The vorticity at which a superconducting disc nucleates in a non-uniform field

The linearized Ginzburg–Landau operator H = (−i∇ − A)² − 6r² acts on the continuum disc r < 1, with ∂ψ/∂r = −½ψ at r = 1. The field is B = −4 + 4r², so A_φ = −2r + r³. Which angular factor e^(imφ) has the lowest level E, and what is E?

Bounds are rounded outwards (lower ones down, upper ones up). Gaps come from the printed numbers.

The enclosed flux is Φ = −2r² + r⁴ quanta, and sector m has the potential (m − Φ)²/r² − 6r². Since −1 ≤ Φ ≤ 0, any m < −1 or m > 0 has a higher potential everywhere than the nearer of those two, and can't be lowest. Put x = r² and write the radial function as r^|m| f(x). For f > 0 obeying the boundary conditions, a sector's lowest level lies within the range of Hf/f (Barta). When its numerator and denominator are expanded in x^j(1 − x)^(n − j), with n the larger degree, Hf/f is a weighted mean of the ratios of their coefficients. Numerical solutions suggest separating the sectors at −0.8.

m = 0: Hf = −4x f″ − 4f′ − (2x + 4x² − x³)f, with f′(1) = −(1/4)f(1).
  f = 15 + 5x − 3x² − x³, f′ = 5 − 6x − 3x²,
  Hf/f = (−20 + 18x − 34x² + x³ + 19x⁴ + x⁵ − x⁶)/(15 + 5x − 3x² − x³).
The ratios are −20/15 ≈ −1.33, −102/95 ≈ −1.07, −244/247 ≈ −0.99, −355/337 ≈ −1.05, −302/254 ≈ −1.19, −124/100 ≈ −1.24, −16/16 ≈ −1.00, all below −0.8.

m = −1: Hf = −4x f″ − 8f′ − (4 + 4x² − x³)f, with f′(1) = −(3/4)f(1).
  f = 55 − 24x + 5x² − 6x³ + 2x⁴, f′ = −24 + 10x − 18x² + 8x³,
  Hf/f = (−28 − 24x + 48x² + 15x³ − 52x⁴ + 29x⁵ − 14x⁶ + 2x⁷)/(55 − 24x + 5x² − 6x³ + 2x⁴).
The ratios are −28/55 ≈ −0.51, −220/361 ≈ −0.61, −684/1016 ≈ −0.67, −1085/1584 ≈ −0.68, −972/1473 ≈ −0.66, −505/815 ≈ −0.62, −152/248 ≈ −0.61, −24/32 ≈ −0.75, all above −0.8.

So the ground state has m = 0. Polynomials fitted to flatten Hf/f about the numerical energies, checked exactly, for it and for m = −1, which lies about 0.470 higher:
degree | E ≥ | E ≤ | m = −1 level ≥ | ≤ | E's gap/splitting | seconds
3 | −1.20 | −1.04 | −0.74 | −0.57 | 0.34 | 0.01
4 | −1.132 | −1.113 | −0.6575 | −0.6491 | 0.040 | 0.02
6 | −1.12297 | −1.12274 | −0.65337 | −0.65325 | 4.9e-4 | 0.03
8 | −1.1228502 | −1.1228489 | −0.65331335 | −0.65331311 | 2.8e-6 | 0.03

The candidate sectors' lowest levels are about −0.653 (m = −1) and −1.123 (m = 0).

The lowest sector as B is scaled:
factor | m | lower | upper
0.3 | 0 | −1.9765 | −1.9764
0.55 | 0 | −1.7763 | −1.7762
0.85 | 0 | −1.3822 | −1.3821
1 | 0 | −1.1229 | −1.1228
1.1 | 0 | −0.9273 | −0.9272